Rydberg blockade on a 27-site patch of the kagome lattice, at detuning Δ = 1

27 atoms sit on a triangular grid of spacing 1 (dots are empty):
   .   1   .   .   .   .
 .   .   2   .   .   .
   .   3   4   .   .   5
 .   .   .   6   .   7
   8   9  10  11  12   .
13   .  14   .  15   .
  16  17  18  19  20   .
 .   .   .  21   .  22
   .  23  24   .   .  25
 .   .  26   .   .   .
   .  27   .   .   .   .
A radius of 1.9 blockades 63 pairs. No such pair may be doubly excited. In units of half the Rabi frequency, H = −Σ σˣᵢ − Δk on the allowed configurations, where k counts excited atoms and Δ = 1. Bound the lowest energy E₀.

Bounds, including those on Hψ/ψ, ⟨k⟩ and the cliques' levels, are rounded outwards (lower ones down, upper ones up). Widths come from the printed bounds.

Keeping the blockade only inside the cliques {1,2,3}, {4,6,10}, {5,7}, {8,9,13}, {11,12,15}, {14,16,17}, {18,21,24}, {19,20,22}, {23,26,27}, {25} enlarges the space, which can only lower the energy. Each clique is then a superatom whose drive grows as √size, with lowest level −(1 + √(1 + 4×3))/2 > −2.303, −(1 + √(1 + 4×2))/2 = −2 and −(1 + √(1 + 4×1))/2 > −1.619, so E₀ ≥ −8×2.303 − 2 − 1.619 = −22.043.

Off-diagonal elements are ≤ 0, so E₀ ≥ min Hψ/ψ for any ψ > 0 (Barta). The N(k) configurations with k excitations leave at most F(k) atoms free to be excited. Take ψ = 0.79ᵏ. Then Hψ/ψ (last column) is lowest for an excited set that leaves the most free:
k | N | such a set | its free atoms | F | −k/0.79 − k − 0.79F ≥
0 | 1 | {} | {1…27} | 27 | −21.33
1 | 27 | {5} | {1,2,3,4,6,8…27} | 25 | −22.02
2 | 288 | {5,25} | {1,2,3,4,6,8…21,23,24,26,27} | 23 | −22.71
3 | 1594 | {1,5,25} | {4,6,8…21,23,24,26,27} | 20 | −22.6
4 | 5026 | {1,4,5,25} | {8,9,11…21,23,24,26,27} | 17 | −22.5
5 | 9284 | {1,4,5,25,27} | {8,9,11…21,24} | 14 | −22.39
6 | 9929 | {1,4,5,9,16,25} | {11,12,15,18,19,20,21,23,24,26,27} | 11 | −22.29
7 | 5875 | {1,4,5,9,16,25,27} | {11,12,15,18,19,20,21,24} | 8 | −22.19
8 | 1776 | {1,4,5,8,17,24,25,27} | {11,12,15,19,20} | 5 | −22.08
9 | 242 | {1,4,5,9,11,16,18,20,25} | {23,26,27} | 3 | −22.77
10 | 10 | {1,4,5,8,11,17,20,24,25,27} | {} | 0 | −22.66
So this ψ gives E₀ ≥ −22.77. From above, ψ = 0.85ᵏ weights the rows by N×0.7225ᵏ ≈ 1, 19.5, 150, 601, 1370, 1828, 1412, 604, 132, 13.0, 0.388. The unrounded weights give ⟨k⟩ ≥ 4.994, so E₀ ≤ −(1 + 2/0.85)⟨k⟩ ≤ −16.74.

Now let ψ be any function of k. Barta gives E₀ ≥ −22.31 if every ratio r(k) = ψ(k+1)/ψ(k) has F(k)r(k) ≤ 22.31 − k − k/r(k−1). Rounding each down:
  r(0) = 22.31/27 → 0.826
  r(1) = (22.31 − 1 − 1/0.826)/25 → 0.803
  r(2) = (22.31 − 2 − 2/0.803)/23 → 0.774
  r(3) = (22.31 − 3 − 3/0.774)/20 → 0.771
  r(4) = (22.31 − 4 − 4/0.771)/17 → 0.771
  r(5) = (22.31 − 5 − 5/0.771)/14 → 0.773
  r(6) = (22.31 − 6 − 6/0.773)/11 → 0.777
  r(7) = (22.31 − 7 − 7/0.777)/8 → 0.787
  r(8) = (22.31 − 8 − 8/0.787)/5 → 0.828
  r(9) = (22.31 − 9 − 9/0.828)/3 → 0.813
and finally 22.31 − 10 − 10/0.813 ≈ 0.0099 ≥ 0. This is a tridiagonal eigenproblem with squared off-diagonals (k+1)F(k) = 27, 50, 69, 80, 85, 84, 77, 64, 45, 30. Rayleigh's upper bound replaces F(k) by its mean (k+1)N(k+1)/N(k), giving 27, 2²×288/27 ≈ 42.7, 3²×1594/288 ≈ 49.8, 4²×5026/1594 ≈ 50.4, 5²×9284/5026 ≈ 46.2, 6²×9929/9284 ≈ 38.5, 7²×5875/9929 ≈ 29.0, 8²×1776/5875 ≈ 19.3, 9²×242/1776 ≈ 11.0, 10²×10/242 ≈ 4.13.

Or each excited atom brings its own factor:
atoms | neighbours | factor | true occupation ≈
5, 25 | 5: {7} | 1.16 | 0.61
1, 27 | 1: {2,3} | 0.81 | 0.54
2, 26 | 2: {1,3,4} | 0.76 | 0.08
7, 22 | 7: {5,11,12} | 0.7 | 0.07
4, 24 | 4: {2,3,6,10} | 0.81 | 0.41
8, 16 | 8: {9,13,14,16} | 0.81 | 0.26
13 | 13: {8,9,16,17} | 0.7 | 0.08
3, 23 | 3: {1,2,4,6,9} | 0.76 | 0.04
12, 20 | 12: {6,7,11,15,20} | 0.81 | 0.23
6, 21 | 6: {3,4,9,10,11,12} | 0.7 | 0.05
15 | 15: {10,11,12,18,19,20} | 0.7 | 0.07
9, 17 | 9: {3,6,8,10,13,14,17} | 0.81 | 0.23
10, 18 | 10: {4,6,9,11,14,15,18} | 0.81 | 0.13
11, 19 | 11: {6,7,10,12,14,15,19} | 0.81 | 0.20
14 | 14: {8,9,10,11,16,17,18,19} | 0.7 | 0.04
Of the 34,052 configurations, none is worse than the first of these three:
  {1,4,5,9,11,16,18,20,25} excited, {23,26,27} free: −9 − 7/0.81 − 2/1.16 − 2×0.76 − 0.81 ≥ −21.697
  {1,4,5,9,11,16,18,20,23,25} excited, none free: −10 − 7/0.81 − 2/1.16 − 1/0.76 ≥ −21.682
  {1,4,5,9,11,16,18,20,25,26} excited, none free: −10 − 7/0.81 − 2/1.16 − 1/0.76 ≥ −21.682
So E₀ ≥ −21.697, against −22.77 with one factor.

Barta's and Rayleigh's bounds, each optimized separately, with parameters counted after symmetry and widths relative to the 7.6906 that driving provably gains below −10:
  ψ(k), from the two tridiagonal eigenvalues (10 parameters): [−22.3053, −16.8113], 71%
  a factor per excited atom (15 parameters, 0.3 s): [−21.6440, −17.4185], 55%
  × a function of k (24 parameters, 0.5 s): [−20.5305, −17.4464], 40%
  × a factor per free atom (37 parameters, 2 s): [−18.4975, −17.6410], 11%
  × pair factors at distance 2 in the blockade graph (85 parameters, 14 s): [−18.1277, −17.6685], 6.0%
  eigenvector (all 34,052 configurations, 0.1 s): [−17.6907, −17.6906]

Eigenvectors also give E₀ ≥ −16.3078 at Δ = 0.75 and −19.2547 at 1.25. By concavity in Δ, the ground state's ⟨k⟩ lies between 4(17.6906 − 16.3078) = 5.5312 and 4(19.2547 − 17.6906) = 6.2564.